Temple's bound for an excited level of H₇⁶⁺ as a piece of the simple cubic lattice

Nuclei 1–7, each of charge 1, are fixed at (0,0,1), (0,1,0), (0,1,1), (0,2,1), (1,2,0), (1,2,1) and (2,2,1), in units of 1.5. An electron in ℝ³, at distances r₁, …, r₇ from them, has H = −½Δ − 1/r₁ − … − 1/r₇ in atomic units. We enclose the lowest level E that transforms like x+y under Cs, about the centroid, from a trial function's mean ⟨H⟩ and variance σ².

Bounds are rounded outwards (lower ones down, upper ones up), and gaps come from the printed numbers. Each basis's ⟨H⟩ and Eckart's numerator are rounded up, and ρ and Eckart's denominator down.

The point group Cs makes the sites within {1,7}, {2,5} and {3,6} equivalent. The distances, which the sums use unrounded, are
site | to 1 | to 2 | to 3 | to 4 | to 5 | to 6 | to 7 | others' charge/distance, summed
1 | 0 | 2.12 | 1.5 | 3 | 3.67 | 3.35 | 4.24 | 2.28
2 | 2.12 | 0 | 1.5 | 2.12 | 2.12 | 2.60 | 3.67 | 2.74
3 | 1.5 | 1.5 | 0 | 1.5 | 2.60 | 2.12 | 3.35 | 3.15
4 | 3 | 2.12 | 1.5 | 0 | 2.12 | 1.5 | 3 | 2.94

All trial functions below have E's symmetry. If ρ is at most the next level of that symmetry, then ⟨(H−E)(H−ρ)⟩ ≥ 0, so E ≥ ⟨H⟩ − σ²/(ρ − ⟨H⟩) once ⟨H⟩ < ρ. Birman–Schwinger with N Sturmian shells on each of the 7 sites and a bounded tail certifies these floors under the first three such levels:
N | lowest | second | third | time
2 | −4.73 | −4.49 | −4.39 | 30 ms
4 | −3.48 | −2.74 | −2.57 | 40 ms
6 | −3.35 | −2.48 | −2.32 | 0.1 s
8 | −3.34 | −2.44 | −2.28 | 0.7 s
10 | −3.326 | −2.424 | −2.263 | 3.0 s
So take ρ = −2.43.

As a first trial function u, add up
3e^(−1.2rᵢ²) + e^(−8rᵢ²) for i = 1, and its negative for i = 7;
e^(−0.25rᵢ²) + 5e^(−1.2rᵢ²) + 2e^(−8rᵢ²) for i = 2, and its negative for i = 5;
3e^(−0.25rᵢ²) + 10e^(−1.2rᵢ²) + 3e^(−8rᵢ²) for i = 3, and its negative for i = 6.
With T = −½Δ and V = T − H, normalized u has ⟨T⟩ = 1.147, ⟨V⟩ = 4.415, ‖Tu‖² = 2.958, 2⟨Tu,Vu⟩ = 13.449 and ⟨V²⟩ = 21.737. So ⟨H⟩ is in [−3.268, −3.267] and σ² = ‖Hu‖² − ⟨H⟩² ≈ 2.958 − 13.449 + 21.737 − 10.677, from unrounded integrals, is at most 0.569, which gives E ≥ −3.268 − 0.569/0.837 ≥ −3.95.

Now give each site Gaussians with exponents 0.025×2.5ʲ, j = 0–32 for s, 0–16 for p, 0–7 for d and 2–5 for f, and keep their combinations of that symmetry; the interval integrals take 41 s. Temple uses the Ritz vector, and Lehmann's bound is Temple's maximized over the basis, which grows in j or in angular momentum, whichever gives the smaller σ². The split is the percentage of σ² within 0.08 of a site, from 0.08 to 0.8, and beyond 0.8 (uncertified).
basis | size | ⟨H⟩ | σ² ≤ | split | Temple | Lehmann | its gap/(−E)
s, j≤4 | 15 | −3.257 | 0.830 | 39/51/10 | −4.27 | −4.13 | 26%
s, j≤7 | 24 | −3.291 | 0.420 | 70/20/10 | −3.78 | −3.71 | 13%
s, j≤11 | 36 | −3.292 | 0.154 | 41/31/28 | −3.48 | −3.44 | 4.5%
sp, j≤11 | 156 | −3.3194 | 0.0632 | 92/5/3 | −3.391 | −3.387 | 2.0%
sp, j≤16 | 221 | −3.3194 | 0.0109 | 55/25/20 | −3.332 | −3.332 | 0.38%
sp, j≤21 | 236 | −3.31946 | 0.00558 | 13/48/39 | −3.3258 | −3.3252 | 0.17%
spd, j≤21 | 372 | −3.320020 | 0.000802 | 76/12/12 | −3.32093 | −3.32089 | 0.026%
spd, j≤26 | 387 | −3.320020 | 0.000258 | 26/36/38 | −3.32031 | −3.32029 | 0.0081%
spdf, j≤26 | 483 | −3.3200333 | 8.56×10⁻⁵ | 75/14/11 | −3.320130 | −3.320122 | 0.0027%
spdf, j≤32 | 501 | −3.3200333 | 2.79×10⁻⁵ | 22/42/36 | −3.320065 | −3.320058 | 0.00074%
In the last row Temple's bound is 2.79×10⁻⁵/0.890 ≈ 3.1×10⁻⁵ under ⟨H⟩, and beats the Sturmian floor −3.326.

Raising the top exponent from 596 to 58208 divides σ² by 5.8 and lifts Temple's bound by 0.059, while the unrounded ⟨H⟩ moves by 4×10⁻⁶. A missing cusp costs variance in proportion to (charge × ψ)² at the site. The best ψ has |ψ| = 0.22 at {1,7}, |ψ| = 0.31 at {2,5}, |ψ| = 0.51 at {3,6} and |ψ| < 0.0001 at {4}, which, counting every site, predicts shares of 12%, 24%, 64% and <1%; within 0.08 of the sites, the row sp, j≤11 has 12%, 23%, 64% and <1%.

Leaving out some of the 501 functions moves the two unrounded bounds as follows:
left out | ⟨H⟩ rises by | Lehmann falls by
j>11 | 3.6×10⁻⁶ | 0.063
exponents up to 0.0625 | 2.0×10⁻⁸ | 2.0×10⁻⁷
p | 0.00067 | 0.010
d | 0.00032 | 0.0032
f | 1.3×10⁻⁵ | 0.00016
those on {1,7} | 0.0047 | 0.0081
those on {2,5} | 0.010 | 0.0094
those on {3,6} | 0.027 | 0.14
those on {4} | 6.5×10⁻⁵ | 0.0014

The second level's floor from N = 2, −4.49, is under E itself and can't serve as ρ. With ρ = −2.74 from N = 4, Temple's last gap would be 4.8×10⁻⁵ in place of 3.1×10⁻⁵. Lehmann's method with two levels under ρ = −2.27 gives E ≥ −3.320054. Its floor for the second level of this symmetry, with the second Ritz value, puts that level in [−2.41322, −2.41308], which is [0.90681, 0.90698] above E. By Eckart's inequality, at most (⟨H⟩ − E)/(ρ − E) ≤ 2.1×10⁻⁵/0.890 ≤ 2.4×10⁻⁵ of the last Ritz vector's squared norm lies outside the true state. Altogether −3.320054 ≤ E ≤ −3.3200333.